Two-electron density-matrix bounds for singlet germylene (GeH₂) with Ge–H1 at 3.2 Å, (6e, 6o)

The model geometry, chosen for the singlet, is C2v, with these bond lengths in Å: each Ge–H 1.60. Angle: H1–Ge–H2 91°. From there Ge–H1 is set to 3.2 Å, the pieces moving rigidly. H is the Coulomb Hamiltonian of 6 electrons in the 6 natural orbitals of a ¹A′ CASSCF/cc-pVTZ solution, with 14 inner orbitals (10 a′, 4 a″) kept full. This finite model is defined by its integrals in double precision, and its lower bounds say nothing about the continuum.

Orbitals (Cs labels; main atomic weights):
1 (a′): σ(Ge–H2); H2 1s 46%, Ge 4s 35%
2 (a′): on Ge; Ge 4s 56%, Ge 4p 34%
3 (a′): σ(Ge–H1); H1 1s 54%, Ge 4p 45%
4 (a′): σ*(Ge–H1); Ge 4p 54%, H1 1s 45%
5 (a″): Ge 4pπ
6 (a′): σ*(Ge–H2); Ge 4p 46%, H2 1s 43%

The determinant Φ with occupations |222000⟩ lies at −2076.3581 hartree. E is H's lowest singlet eigenvalue, in millihartree (mEh) from there, and −E will be called the correlation energy. How closely does each positivity condition bound E, and what does it forbid?

Energy bounds are rounded outwards (lower ones down, upper ones up). The gaps and percentages that follow come from the printed numbers, and are rounded down where marked ≥.

⟨H⟩ is linear in the one- and two-electron density matrices (the moments), so its minimum under conditions that every state obeys is a lower bound, here certified in interval arithmetic. The minimizing moments are called the optimum. With annihilators a, occupations n = a†a and their total N, ⟨B†B⟩ ≥ 0 for any linear combination B of monomials aa (D), a†a† (Q) or a†a (G). For aaa (T1) or a†aa (T2), the three-electron terms cancel in ⟨B†B + BB†⟩ ≥ 0. The moments are spin-invariant, and obey the sum rules ⟨X(N − 6)⟩ = ⟨XS_z⟩ = 0 for X = 1 or a†a. So the 6 electrons form 6 singlet and 9 triplet pairs, as do the 6 holes. The 237 distinct moments fill blocks of these sizes.
operators | A′ | A″
D, Q, spin 0 | 16 | 5
D, Q, spin 1 | 10 | 5
G, spin 0 | 26 | 10
G, spin 1 | 26 | 10
T1, spin 1/2 | 45 | 25
T1, spin 3/2 | 10 | 10
T2, spin 1/2 | 140 | 76
T2, spin 3/2 | 55 | 35

H couples Φ by V = 151 mEh to a function with occupations |220200⟩ that lies Δ = 195 above it, so those two alone reach about Δ/2 − √(V² + Δ²/4) = −82. Full CI (100 ¹A′ functions) gives a state Ψ with the leading weights |222000⟩ 0.740, |220200⟩ 0.217, |202020⟩ 0.018, |200220⟩ 0.0052, |022002⟩ 0.0050, |112002⟩ 0.0034 and occupations 1.977, 1.938, 1.545, 0.454, 0.055, 0.030. Ψ proves E ≤ −116.4462 and is numerically exact, so a lower bound's gap to that is its own slack. Among cheaper upper bounds, CISD (34 functions) gives −106.8, CISDT (66 functions) gives −107.0 and CISDTQ (93 functions) gives −116.290.

In the ladder, Pauli caps each spin orbital at one electron. An eigenvalue is the least value of a condition's mean square over B with coefficients of norm 1, and the last column has those below −10⁻⁵ of the next two conditions, at each optimum.
conditions | E ≥ | gap | gap over −E | seconds | eigenvalues
D | −1332 | 1215.5538 | 1044% | 0.03 | Q −2.0, G −5.9
D+Pauli | −1068 | 951.5538 | 817% | 0.04 | Q −0.98, G −2.4
DQ | −154.4 | 37.9538 | 33% | 0.05 | G −0.26, T1 −0.17
DG | −132.78 | 16.3338 | 14% | 0.07 | Q −0.097, T1 −0.098
DQG | −121.90 | 5.4538 | 4.7% | 0.09 | T1 −0.014, T2 −0.019
DQG+T1 | −117.731 | 1.2848 | 1.1% | 0.2 | T2 −0.0022
DQG+T2 | −116.4859 | 0.0397 | 0.034% | 0.7 | T1 −0.00004
DQG+T1+T2 | −116.4839 | 0.0377 | 0.032% | 0.8 | –

D alone lets orbital 1 [σ(Ge–H2)] hold 2.78 electrons, and Pauli closes 22% of the D gap.

The D+Pauli optimum violates Q, for example on orbital 1 [σ(Ge–H2)]. For B = a†₁↑a†₁↓, B†B = (1−n₁↑)(1−n₁↓) = 1 − n₁↑ − n₁↓ + n₁↑n₁↓ has the mean 0.007 in Ψ, but −0.755 in that optimum. In all, Q closes 96% of the D+Pauli gap. Imposing this inequality alone gives E ≥ −972, or 11% of the gain from Q.

The DQ optimum violates G, for example on orbital 2 [on Ge]. For B = a†₂↑a₂↓, B†B = (1−n₂↑)n₂↓ = n₂↓ − n₂↑n₂↓ has the mean 0.004 in Ψ, but −0.028 in that optimum. In all, G closes 86% of the DQ gap. Imposing this inequality alone gives E ≥ −153.2, or 3.7% of the gain from G.

The DG optimum violates Q, for example on orbitals 2 [on Ge], 3 [σ(Ge–H1)] and 4 [σ*(Ge–H1)]. Take B₁ = a†₂↑a†₂↓ and B₂ = a†₃↑a†₄↓.
rounded mean of | Ψ | DG
B₁†B₁ = (1−n₂↑)(1−n₂↓) = 1 − n₂↑ − n₂↓ + n₂↑n₂↓ | 0.027 | 0.037
B₂†B₂ = (1−n₃↑)(1−n₄↓) = 1 − n₃↑ − n₄↓ + n₃↑n₄↓ | 0.001 | 0.009
B₁†B₂ = a₂↓a₂↑a†₃↑a†₄↓ = a†₃↑a†₄↓a₂↓a₂↑ | 0.000 | −0.053
In the last column the cross term's size exceeds the Cauchy–Schwarz limit √(0.037×0.009) = 0.018. For B = B₁ + B₂, ⟨B†B⟩ = 0.037 + 0.009 − 2×0.053 = −0.060, against 0.028 in Ψ. In all, Q closes 67% of the DG gap. Imposing this 2×2 block alone gives E ≥ −132.55, or 2.1% of the gain from Q. All of Q on these 3 orbitals gives E ≥ −130.32, or 23% of that gain.

The DQG optimum violates T1, for example on orbitals 1 [σ(Ge–H2)], 2 [on Ge], 3 [σ(Ge–H1)] and 6 [σ*(Ge–H2)]. Take B₁ = a₆↓a₃↑a₂↑ and B₂ = a₆↓a₃↑a₁↑ (braces are anticommutators).
rounded mean of | Ψ | DQG
{B₁†, B₁} = n₂↑n₃↑n₆↓ + (1−n₂↑)(1−n₃↑)(1−n₆↓) = 1 − n₂↑ − n₃↑ − n₆↓ + n₂↑n₃↑ + n₂↑n₆↓ + n₃↑n₆↓ | 0.013 | 0.005
{B₂†, B₂} = n₁↑n₃↑n₆↓ + (1−n₁↑)(1−n₃↑)(1−n₆↓) | 0.005 | 0.002
{B₁†, B₂} = [n₃↑n₆↓ − (1−n₃↑)(1−n₆↓)]a†₂↑a₁↑ = −(1 − n₃↑ − n₆↓)a†₂↑a₁↑ | 0.006 | 0.009
In the last column the cross term's size exceeds the Cauchy–Schwarz limit √(0.005×0.002) = 0.003. For B = B₁ − B₂, ⟨B†B + BB†⟩ = 0.005 + 0.002 − 2×0.009 = −0.011, against 0.006 in Ψ. In all, T1 closes 76% of the DQG gap. Imposing this 2×2 block alone gives E ≥ −121.81, or 2.2% of the gain from T1. All of T1 on these 4 orbitals gives E ≥ −121.12, or 19% of that gain.

The DQG optimum violates T2, for example on orbitals 1 [σ(Ge–H2)], 2 [on Ge], 4 [σ*(Ge–H1)] and 6 [σ*(Ge–H2)]. Take B₁ = a†₄↓a₆↑a₁↑ and B₂ = a†₄↓a₆↑a₂↑.
rounded mean of | Ψ | DQG
{B₁†, B₁} = n₁↑(1−n₄↓)n₆↑ + (1−n₁↑)n₄↓(1−n₆↑) = n₄↓ − n₁↑n₄↓ + n₁↑n₆↑ − n₄↓n₆↑ | 0.004 | 0.003
{B₂†, B₂} = n₂↑(1−n₄↓)n₆↑ + (1−n₂↑)n₄↓(1−n₆↑) | 0.013 | 0.002
{B₁†, B₂} = [(1−n₄↓)n₆↑ − n₄↓(1−n₆↑)]a†₁↑a₂↑ = −(n₄↓ − n₆↑)a†₁↑a₂↑ | 0.006 | 0.009
In the last column the cross term's size exceeds the Cauchy–Schwarz limit √(0.003×0.002) = 0.002. For B = B₁ − B₂, ⟨B†B + BB†⟩ = 0.003 + 0.002 − 2×0.009 = −0.013, against 0.005 in Ψ. In all, T2 closes 99.3% of the DQG gap. Imposing this 2×2 block alone gives E ≥ −121.79, or 2.0% of the gain from T2. All of T2 on these 4 orbitals gives E ≥ −121.11, or 15% of that gain.

The DQG+T1 optimum violates T2, for example on orbitals 3 [σ(Ge–H1)], 4 [σ*(Ge–H1)] and 5 [Ge 4pπ]. Take B₁ = a†₅↓a₅↑a₄↑ and B₂ = a†₅↓a₅↑a₃↑.
rounded mean of | Ψ | DQG+T1
{B₁†, B₁} = n₄↑n₅↑(1−n₅↓) + (1−n₄↑)(1−n₅↑)n₅↓ = n₅↓ + n₄↑n₅↑ − n₄↑n₅↓ − n₅↑n₅↓ | 0.0000 | 0.0000
{B₂†, B₂} = n₃↑n₅↑(1−n₅↓) + (1−n₃↑)(1−n₅↑)n₅↓ | 0.0000 | −0.0001
{B₁†, B₂} = [n₅↑(1−n₅↓) − (1−n₅↑)n₅↓]a†₄↑a₃↑ = (n₅↑ − n₅↓)a†₄↑a₃↑ | 0.0000 | 0.0007
The last column's −0.0001 for B₂ is already impossible, and the cross term makes it worse. For B = B₁ − B₂, ⟨B†B + BB†⟩ = 0.0000 − 0.0001 − 2×0.0007 = −0.0015, against 0.0000 in Ψ. In all, T2 closes 97% of the DQG+T1 gap. Imposing this 2×2 block alone gives E ≥ −117.686, or 3.6% of the gain from T2. All of T2 on these 3 orbitals gives E ≥ −117.686, or 3.6% of that gain.

The optima's moments, here and above, are uncertified. In this selection, n with no arrow counts both spins, and S is an orbital's spin.
rounded mean of | Ψ | DQG+T1+T2 | DQG+T1 | DQG | DQ
n₁ | 1.977 | 1.977 | 1.977 | 1.970 | 1.928
n₂ | 1.938 | 1.938 | 1.933 | 1.929 | 1.818
n₃ | 1.545 | 1.545 | 1.545 | 1.542 | 1.497
n₄ | 0.454 | 0.454 | 0.455 | 0.458 | 0.502
n₅ | 0.055 | 0.056 | 0.060 | 0.066 | 0.184
n₆ | 0.030 | 0.030 | 0.031 | 0.035 | 0.071
a†₄↑a†₄↓a₃↓a₃↑ | −0.417 | −0.417 | −0.416 | −0.414 | −0.396
a†₅↑a†₅↓a₂↓a₂↑ | −0.150 | −0.150 | −0.156 | −0.160 | −0.249
a†₆↑a†₆↓a₁↓a₁↑ | −0.081 | −0.081 | −0.081 | −0.091 | −0.131
S₁·S₂ | −0.005 | −0.005 | −0.005 | −0.005 | −0.001

So −116.4839 ≤ E ≤ −116.4462. CISD provably holds at least 106.8/121.90 ≥ 87.6% of the correlation energy by DQG, and 106.8/116.4839 ≥ 91.6% by DQG+T1+T2.